Keeping one direction of a positive remainder for a quadratic-plus-quartic potential in two dimensions

(a) A particle in two dimensions has H = −∇² + V with V = r⁴/2 − 2r² (ħ²/2m = 1). E₀ is its lowest energy. Compare V with a solvable potential, then improve that bound by the Cauchy–Schwarz inequality.
(b) As in (a), with V = 2r⁴ − 2r².
(c) As in (a), with V = 4r⁴ − 2r².

Bounds are rounded outwards (lower ones down, upper ones up). Percentages come from the rounded numbers as printed.

(a) The ground state has no node, so work among radial states. Here ∇²ψ = ψ″ + ψ′/r, with weight r.

With the harmonic potential V₀ = r², H₀ has levels eₙ = 4n + 2. It has φ = e^(−r²/2) at energy e₀ = 2 and a gap Δ = 4 above it. The remainder P = V − V₀ + 9/2 is nonnegative,
  V − V₀ + 9/2 = r⁴/2 − 3r² + 9/2 = (1/2)(r² − 3)² ≥ 0
and dropping it gives E₀ ≥ 2 − 9/2 = −5/2.

Keep instead P ≥ |Pφ⟩⟨Pφ|/⟨P⟩ and H₀ ≥ e₀ + Δ(1 − |φ⟩⟨φ|). Their sum exceeds e₀ by at least the lower eigenvalue δ of a 2 × 2 matrix on the span of φ and Pφ, with trace Δ + ⟨P²⟩/⟨P⟩ and determinant Δ⟨P⟩. Averaging over the normalized φ², ⟨rⁿ⁺²⟩/⟨rⁿ⟩ = (n + 2)/2, so ⟨r²⟩ = 1, ⟨r⁴⟩ = 2, ⟨r⁶⟩ = 6 and ⟨r⁸⟩ = 24. Then
  ⟨P⟩ = ⟨r⁴/2 − 3r² + 9/2⟩ = 1 − 3 + 9/2 = 5/2
  ⟨P²⟩ = ⟨r⁸/4 − 3r⁶ + 27r⁴/2 − 27r² + 81/4⟩ = 6 − 18 + 27 − 27 + 81/4 = 33/4
  trace = 4 + (33/4)/(5/2) = 73/10 and determinant = 10
so E₀ ≥ −5/2 + δ = −5/2 + 73/20 − √((73/20)² − 10) = 23/20 − √1329/20 > −0.68. From above, φ itself gives E₀ ≤ −5/2 + 5/2 = 0.

Take ψ = (1 + 3r²/2)φ with φ = e^(−3r²/4), so that ψ′/φ = 3r/2 − 9r³/4. Averaging over the normalized φ², ⟨rⁿ⁺²⟩/⟨rⁿ⟩ = (n + 2)/3, so ⟨r²⟩ = 2/3, ⟨r⁴⟩ = 8/9, ⟨r⁶⟩ = 16/9 and ⟨r⁸⟩ = 128/27. Then
  norm = ⟨9r⁴/4 + 3r² + 1⟩ = 2 + 2 + 1 = 5
  kinetic = ⟨81r⁶/16 − 27r⁴/4 + 9r²/4⟩ = 9 − 6 + 3/2 = 9/2
  potential = ⟨9r⁸/8 − 3r⁶ − 11r⁴/2 − 2r²⟩ = 16/3 − 16/3 − 44/9 − 4/3 = −56/9
and E₀ ≤ (9/2 − 56/9)/5 = −31/90 < −0.34.

So −0.68 ≤ E₀ ≤ −0.34, a gap of 21% of the zero-point energy (1.60). Numerically (uncertified) E₀ ≈ −0.397. On the same scale the lower bounds −2.50 and −0.68 miss it by 131% and 18%, and the upper bounds 0.00 and −0.34 by 25% and 3.6%. The projection recovers 87% of what dropping P lost.

(b) With the harmonic potential V₀ = 4r², H₀ has levels eₙ = 2(4n + 2). It has φ = e^(−r²) at energy e₀ = 4 and a gap Δ = 8 above it. The remainder P = V − V₀ + 9/2 is nonnegative,
  V − V₀ + 9/2 = 2r⁴ − 6r² + 9/2 = 2(r² − 3/2)² ≥ 0
and dropping it gives E₀ ≥ 4 − 9/2 = −1/2.

Averaging over the normalized φ², ⟨rⁿ⁺²⟩/⟨rⁿ⟩ = (n + 2)/4, so ⟨r²⟩ = 1/2, ⟨r⁴⟩ = 1/2, ⟨r⁶⟩ = 3/4 and ⟨r⁸⟩ = 3/2. Then
  ⟨P⟩ = ⟨2r⁴ − 6r² + 9/2⟩ = 1 − 3 + 9/2 = 5/2
  ⟨P²⟩ = ⟨4r⁸ − 24r⁶ + 54r⁴ − 54r² + 81/4⟩ = 6 − 18 + 27 − 27 + 81/4 = 33/4
  trace = 8 + (33/4)/(5/2) = 113/10 and determinant = 20
so E₀ ≥ −1/2 + δ = −1/2 + 113/20 − √((113/20)² − 20) > 1.697. From above, φ itself gives E₀ ≤ −1/2 + 5/2 = 2.

Take ψ = (1 + r²)φ with φ = e^(−5r²/4), so that ψ′/φ = −5r³/2 − r/2. Averaging over the normalized φ², ⟨rⁿ⁺²⟩/⟨rⁿ⟩ = (n + 2)/5, so ⟨r²⟩ = 2/5, ⟨r⁴⟩ = 8/25, ⟨r⁶⟩ = 48/125 and ⟨r⁸⟩ = 384/625. Then
  norm = ⟨r⁴ + 2r² + 1⟩ = 8/25 + 4/5 + 1 = 53/25
  kinetic = ⟨25r⁶/4 + 5r⁴/2 + r²/4⟩ = 12/5 + 4/5 + 1/10 = 33/10
  potential = ⟨2r⁸ + 2r⁶ − 2r⁴ − 2r²⟩ = 768/625 + 96/125 − 16/25 − 4/5 = 348/625
and E₀ ≤ (33/10 + 348/625)/(53/25) = 4821/2650 < 1.820.

So 1.697 ≤ E₀ ≤ 1.820, a gap of 5.3% of the zero-point energy (2.30). Numerically (uncertified) E₀ ≈ 1.8045. On the same scale the lower bounds −0.500 and 1.697 miss it by 100% and 4.7%, and the upper bounds 2.000 and 1.820 by 8.5% and 0.67%. The projection recovers 95% of what dropping P lost.

(c) With the harmonic potential V₀ = 25r²/4, H₀ has levels eₙ = (5/2)(4n + 2). It has φ = e^(−5r²/4) at energy e₀ = 5 and a gap Δ = 10 above it. The remainder P = V − V₀ + 13/3 is nonnegative,
  V − V₀ + 13/3 = 4r⁴ − 33r²/4 + 13/3 = 4(r² − 33/32)² + 61/768 ≥ 0
and dropping it gives E₀ ≥ 5 − 13/3 = 2/3.

Averaging over the normalized φ², ⟨rⁿ⁺²⟩/⟨rⁿ⟩ = (n + 2)/5, so ⟨r²⟩ = 2/5, ⟨r⁴⟩ = 8/25, ⟨r⁶⟩ = 48/125 and ⟨r⁸⟩ = 384/625. Then
  ⟨P⟩ = ⟨4r⁴ − 33r²/4 + 13/3⟩ = 32/25 − 33/10 + 13/3 = 347/150
  ⟨P²⟩ = ⟨16r⁸ − 66r⁶ + 4931r⁴/48 − 143r²/2 + 169/9⟩ = 6144/625 − 3168/125 + 4931/150 − 143/5 + 169/9 = 84797/11250
  trace = 10 + (84797/11250)/(347/150) = 345047/26025 and determinant = 347/15
so E₀ ≥ 2/3 + δ = 2/3 + 345047/52050 − √((345047/52050)² − 347/15) > 2.733. From above, φ itself gives E₀ ≤ 2/3 + 347/150 = 149/50 = 2.98.

Take ψ = (1 + 3r²/2)φ with φ = e^(−7r²/4), so that ψ′/φ = −21r³/4 − r/2. Averaging over the normalized φ², ⟨rⁿ⁺²⟩/⟨rⁿ⟩ = (n + 2)/7, so ⟨r²⟩ = 2/7, ⟨r⁴⟩ = 8/49, ⟨r⁶⟩ = 48/343 and ⟨r⁸⟩ = 384/2401. Then
  norm = ⟨9r⁴/4 + 3r² + 1⟩ = 18/49 + 6/7 + 1 = 109/49
  kinetic = ⟨441r⁶/16 + 21r⁴/4 + r²/4⟩ = 27/7 + 6/7 + 1/14 = 67/14
  potential = ⟨9r⁸ + 15r⁶/2 − 2r⁴ − 2r²⟩ = 3456/2401 + 360/343 − 16/49 − 4/7 = 3820/2401
and E₀ ≤ (67/14 + 3820/2401)/(109/49) = 30621/10682 < 2.867.

So 2.733 ≤ E₀ ≤ 2.867, a gap of 4.3% of the zero-point energy (3.10). Numerically (uncertified) E₀ ≈ 2.8470. On the same scale the lower bounds 0.666 and 2.733 miss it by 70% and 3.7%, and the upper bounds 2.980 and 2.867 by 4.3% and 0.65%. The projection recovers 95% of what dropping P lost.